Cutting a 12-site piece of the triangular lattice into fragments: lower bounds in the Hubbard model

The sites, with one orbital each, lie on a triangular grid:

 1   2       3   4   5
   6   7   8   9  10
11  12

The 19 nearest-neighbour bonds are 1–2, 3–4–5, 6–7–8–9–10, 11–12, 1–6, 2–6, 2–7, 3–8, 3–9, 4–9, 4–10, 5–10, 6–11, 6–12 and 7–12. The Hamiltonian is H = −t Σ hᵢⱼ + Σ εᵢnᵢ + U Σ nᵢ↑nᵢ↓, where hᵢⱼ = Σσ (c†ᵢσ cⱼσ + h.c.) hops along a bond. Here t = 1 and U = 4, so energies are in units of t. The site energy εᵢ is −2 on site 5, and 0 elsewhere.

We bound E₀, the lowest energy of this finite lattice model with 12 electrons, using interacting pieces of at most six sites.

Bounds are rounded outwards (lower ones down, upper ones up), unless marked “about”. Gaps and percentages come from the printed numbers.

From above, the best determinant found, which breaks spin symmetry with |n↑ − n↓| up to 0.78, gives −8.890 and a Lanczos vector of spin 0 over 853,776 determinants gives E₀ ≤ −10.376, with a hopping energy of −14.7. For a lower bound, put xᵢ = nᵢ − 1 and qᵢ = xᵢ²/2. Since Σxᵢ = 0, the on-site terms equal 4Σqᵢ − 2x₅ − 2, and any multiple μΣxᵢ can be subtracted. If H is cut into pieces, E₀ is at least the sum of their lowest eigenvalues, each taken over all electron numbers N and spins S (Anderson's bound).

Start with the triangles with linking pieces. A linking piece is a bond that those rings miss, with its neighbours if that makes at most six. Each term is shared equally among those of the nine pieces that contain it. Here μ = 0, which leaves a constant of −2. Like pieces share a row.

piece | how many | N, S | energy ≥
−(h₁₂ + h₁₆) − (1/2)h₂₆ + 4q₁ + 2q₂ + q₆ | 2 | 2, 0 | −1.726
−(1/2)(h₂₆ + h₆₇) − h₂₇ + 2q₂ + q₆ + (4/3)q₇ | 2 | 2, 0 | −1.639
−h₃₄ − (1/2)(h₃₉ + h₄₉) + 2q₃ + (4/3)(q₄ + q₉) | 2 | 3, 1/2 | −1.572
−(h₃₈ + h₈₉) − (1/2)h₃₉ + 2(q₃ + q₈) + (4/3)q₉ | 1 | 2, 0 | −2.012
−(h₄₅ + h₅,₁₀) − (1/2)h₄,₁₀ + (4/3)q₄ + 4q₅ + 2q₁₀ − 2x₅ | 1 | 3, 1/2 | −1.740
−h₇₈ + (4/3)q₇ + 2q₈ | 1 | 2, 0 | −1.334

So E₀ ≥ −2 − 2×1.726 − 2×1.639 − 2×1.572 − 2.012 − 1.740 − 1.334 = −16.960. The pieces' ground states disagree: ⟨h₃₉⟩ is 0.40 in {3, 4, 9} but 1.18 in {3, 8, 9} (the symmetry-averaged trial state has 0.36), and ⟨q₉⟩ is 0.051 in {3, 4, 9} but 0.266 in {3, 8, 9} (the trial state has 0.126). Moving a little of a term to the piece where it contributes the higher energy raises the sum.

The next table tunes the shares, then adds a free-electron piece that spans the whole graph (its minimum is −Σ|one-electron levels|), and then lets overlapping pieces trade terms Sᵢ·Sⱼ, xᵢxⱼ and longer hops that cancel in the sum. Each entry has its own tuned μ. A piece that lies inside a larger one is dropped.

pieces | how many | sites in each | equal | tuned | free piece | trades | gap/hopping energy | seconds
bonds | 19 | 2 | −30.08 | −29.85 | −17.28 | −17.28 | 47% | 1.8
stars (a site and its neighbours) | 5 | 4–6 | −12.57 | −11.40 | −11.40 | −11.24 | 5.9% | 6.7
connected triples | 30 | 3 | −19.43 | −15.01 | −14.02 | −13.78 | 23% | 7.7
triangles with linking pieces | 9 | 2–3 | −16.60 | −15.87 | −14.12 | −14.09 | 25% | 1
connected sets of four | 41 | 4 | −17.69 | −12.20 | −12.19 | −11.95 | 11% | 28
fused triangles (joined in pairs where they share a bond) with linking pieces | 7 | 2–4 | −13.93 | −13.06 | −12.63 | −12.44 | 14% | 1.4

For the stars, the three steps remove 53%, 0% and 7% of the equal shares' gap. Without the free piece, the tuned bonds do worse than simply dropping U, which gives about −20.66.

Here is a whole certificate on the stars, with the shares from the column “tuned” rounded. Here μ = 0.1, which leaves a constant of −2. A piece's slack is its mean in the trial state less its bound.

piece | copies | N, S | energy ≥ | slack
−(h₁₂ + h₁₆ + h₆,₁₁ + h₁₁,₁₂) − 0.95(h₂₆ + h₆,₁₂) − 0.65(h₂₇ + h₇,₁₂) − 0.8h₆₇ + 4(q₁ + q₁₁) + 3.95(q₂ + q₆ + q₁₂) + 1.45q₇ − 0.1(x₁ + x₂ + x₆ + x₁₁ + x₁₂) + 0.05x₇ | 1 | 6, 0 | −3.532 | 0.106
−0.05(h₂₆ + h₆,₁₂) − 0.35(h₂₇ + h₇,₁₂) − 0.2h₆₇ − 0.55h₇₈ + 0.05(q₂ + q₆ + q₁₂) + 2.2q₇ + 0.6q₈ − 0.2x₇ + 0.05x₈ | 1 | 5, 1/2 | −1.039 | 0.230
−0.2h₃₄ − 0.1h₃₉ − (h₄₅ + h₅,₁₀) − 0.45h₄₉ − 0.75h₄,₁₀ − 0.5h₉,₁₀ + 0.4q₃ + 2.85q₄ + 4q₅ + 0.9q₉ + 3q₁₀ − 0.25(x₄ + x₁₀) − 2.1x₅ + 0.15x₉ | 1 | 5, 1/2 | −2.020 | 0.170
−0.8h₃₄ − 0.65h₃₈ − 0.85h₃₉ − 0.55h₄₉ − 0.25h₄,₁₀ − 0.7h₈₉ − 0.5h₉,₁₀ + 3.4q₃ + 1.15q₄ + 1.2q₈ + 3.1q₉ + q₁₀ − 0.05(x₃ + x₈) + 0.15(x₄ + x₁₀) − 0.2x₉ | 1 | 5, 1/2 | −2.056 | 0.362
−0.35h₃₈ − 0.05h₃₉ − 0.45h₇₈ − 0.3h₈₉ + 0.2q₃ + 0.35q₇ + 2.2q₈ − 0.05(x₃ + x₉) + 0.05x₇ − 0.1x₈ | 1 | 5, 1/2 | −0.795 | 0.198

So E₀ ≥ −2 − 3.532 − 1.039 − 2.020 − 2.056 − 0.795 = −11.442. The slacks add up to 1.066, which is this certificate's gap, and 34% of that lies in the piece on {3, 4, 8, 9, 10}. The best entry in the table of all the cuts gives −11.24 ≤ E₀ ≤ −10.376.